Contact wells on a ring

(a) A particle on a ring of length 6 has H = −d²/dx² − Σgᵢδ(x − xᵢ) (ħ²/2m = 1), with g = (1/2, 1, 2, 3/2) at the points 0, 2, 4, 5. Enclose the lowest energy E₀.
(b) As in (a), with g = (3/2, 1, 2, 3/2).
(c) As in (a), with g = (3, 1, 2, 3/2).

Bounds are rounded outwards (lower ones down, upper ones up). Gaps and percentages come from the rounded numbers as printed.

(a) At fixed values v on the wells, the least ∫(ψ′² + κ²ψ²) is κv·Mv. A stretch of length L adds coth κL to M's diagonal at both ends and −1/sinh κL between them. So E₀ ≥ −κ² exactly when κM − diag g ≥ 0, and as no off-diagonal entry is positive it is enough that κ(Mv)ᵢ ≥ gᵢvᵢ for one positive v. Rational e^κ makes M rational.

κ = ln 4 gives (coth, 1/sinh) = (17/15, 8/15) for L = 1 and (257/255, 32/255) for L = 2. With v = (1, 1, 1, 1),
  (126/85) ln 4 ≥ 1/2, as (Mv)₁ = 182/85 − 32/255 − 8/15 = 126/85
  (30/17) ln 4 ≥ 1, as (Mv)₂ = −32/255 + 514/255 − 32/255 = 30/17
  (126/85) ln 4 ≥ 2, as (Mv)₃ = −32/255 + 182/85 − 8/15 = 126/85
  (6/5) ln 4 ≥ 3/2, as (Mv)₄ = −8/15 − 8/15 + 34/15 = 6/5
so E₀ ≥ −ln²4 > −1.922.

κ = ln(10/3) gives (coth, 1/sinh) = (109/91, 60/91) for L = 1 and (10081/9919, 1800/9919) for L = 2. With v = (4, 3, 13, 10),
  (17048/9919) ln(10/3) ≥ 2, as (Mv)₁ = 87848/9919 − 5400/9919 − 600/91 = 17048/9919
  (29886/9919) ln(10/3) ≥ 3, as (Mv)₂ = −7200/9919 + 60486/9919 − 1800/763 = 29886/9919
  (214706/9919) ln(10/3) ≥ 26, as (Mv)₃ = −5400/9919 + 21962/763 − 600/91 = 214706/9919
  (1160/91) ln(10/3) ≥ 15, as (Mv)₄ = −240/91 − 60/7 + 2180/91 = 1160/91
so E₀ ≥ −ln²(10/3) > −1.450.

κ = ln 3 gives (coth, 1/sinh) = (5/4, 3/4) for L = 1 and (41/40, 9/40) for L = 2. Then v = (1, 0, 2, 2) has Mv = (31/40, −27/40, 61/20, 11/4), and κv·Mv = (31/40 + 61/10 + 11/2) ln 3 < 1/2 + 8 + 6 = Σgv². So E₀ ≤ −ln²3 < −1.206.

So −1.450 ≤ E₀ ≤ −1.206, a gap of 17% of |E₀|. Numerically (uncertified) E₀ ≈ −1.4236. On the same scale the lower bounds −1.922 and −1.450 miss it by 35% and 1.9%, and the upper by 15%.

(b) κ = ln(7/2) gives (coth, 1/sinh) = (53/45, 28/45) for L = 1 and (2417/2385, 392/2385) for L = 2. With v = (5, 2, 8, 7),
  (1662/265) ln(7/2) ≥ 15/2, as (Mv)₁ = 1742/159 − 784/2385 − 196/45 = 1662/265
  (508/265) ln(7/2) ≥ 2, as (Mv)₂ = −392/477 + 9668/2385 − 3136/2385 = 508/265
  (3404/265) ln(7/2) ≥ 16, as (Mv)₃ = −784/2385 + 13936/795 − 196/45 = 3404/265
  (42/5) ln(7/2) ≥ 21/2, as (Mv)₄ = −28/9 − 224/45 + 742/45 = 42/5
so E₀ ≥ −ln²(7/2) > −1.570.

κ = ln(10/3) gives (coth, 1/sinh) = (109/91, 60/91) for L = 1 and (10081/9919, 1800/9919) for L = 2. Then v = (1, 0, 2, 2) has Mv = (8882/9919, −5400/9919, 30844/9919, 256/91), and κv·Mv = (8882/9919 + 61688/9919 + 512/91) ln(10/3) < 3/2 + 8 + 6 = Σgv². So E₀ ≤ −ln²(10/3) < −1.449.

So −1.570 ≤ E₀ ≤ −1.449, a gap of 7.9% of |E₀|. Numerically (uncertified) E₀ ≈ −1.5403. On the same scale the lower bound misses it by 1.9%, and the upper by 5.9%.

(c) κ = ln 7 gives (coth, 1/sinh) = (25/24, 7/24) for L = 1 and (1201/1200, 49/1200) for L = 2. With v = (1, 1, 1, 1),
  (171/100) ln 7 ≥ 3, as (Mv)₁ = 817/400 − 49/1200 − 7/24 = 171/100
  (48/25) ln 7 ≥ 1, as (Mv)₂ = −49/1200 + 1201/600 − 49/1200 = 48/25
  (171/100) ln 7 ≥ 2, as (Mv)₃ = −49/1200 + 817/400 − 7/24 = 171/100
  (3/2) ln 7 ≥ 3/2, as (Mv)₄ = −7/24 − 7/24 + 25/12 = 3/2
so E₀ ≥ −ln²7 > −3.787.

κ = ln 5 gives (coth, 1/sinh) = (13/12, 5/12) for L = 1 and (313/312, 25/312) for L = 2. With v = (6, 1, 2, 3),
  (3491/312) ln 5 ≥ 18, as (Mv)₁ = 651/52 − 25/312 − 5/4 = 3491/312
  (71/52) ln 5 ≥ 1, as (Mv)₂ = −25/52 + 313/156 − 25/156 = 71/52
  (887/312) ln 5 ≥ 4, as (Mv)₃ = −25/312 + 217/52 − 5/4 = 887/312
  (19/6) ln 5 ≥ 9/2, as (Mv)₄ = −5/2 − 5/6 + 13/2 = 19/6
so E₀ ≥ −ln²5 > −2.591.

κ = ln(9/2) gives (coth, 1/sinh) = (85/77, 36/77) for L = 1 and (6577/6545, 648/6545) for L = 2. Then v = (2, 0, 0, 1) has Mv = (24544/6545, −1296/6545, −36/77, 14/11), and κv·Mv = (49088/6545 + 14/11) ln(9/2) < 12 + 3/2 = Σgv². So E₀ ≤ −ln²(9/2) < −2.262.

So −2.591 ≤ E₀ ≤ −2.262, a gap of 13% of |E₀|. Numerically (uncertified) E₀ ≈ −2.4940. On the same scale the lower bounds −3.787 and −2.591 miss it by 52% and 3.9%, and the upper by 9.3%.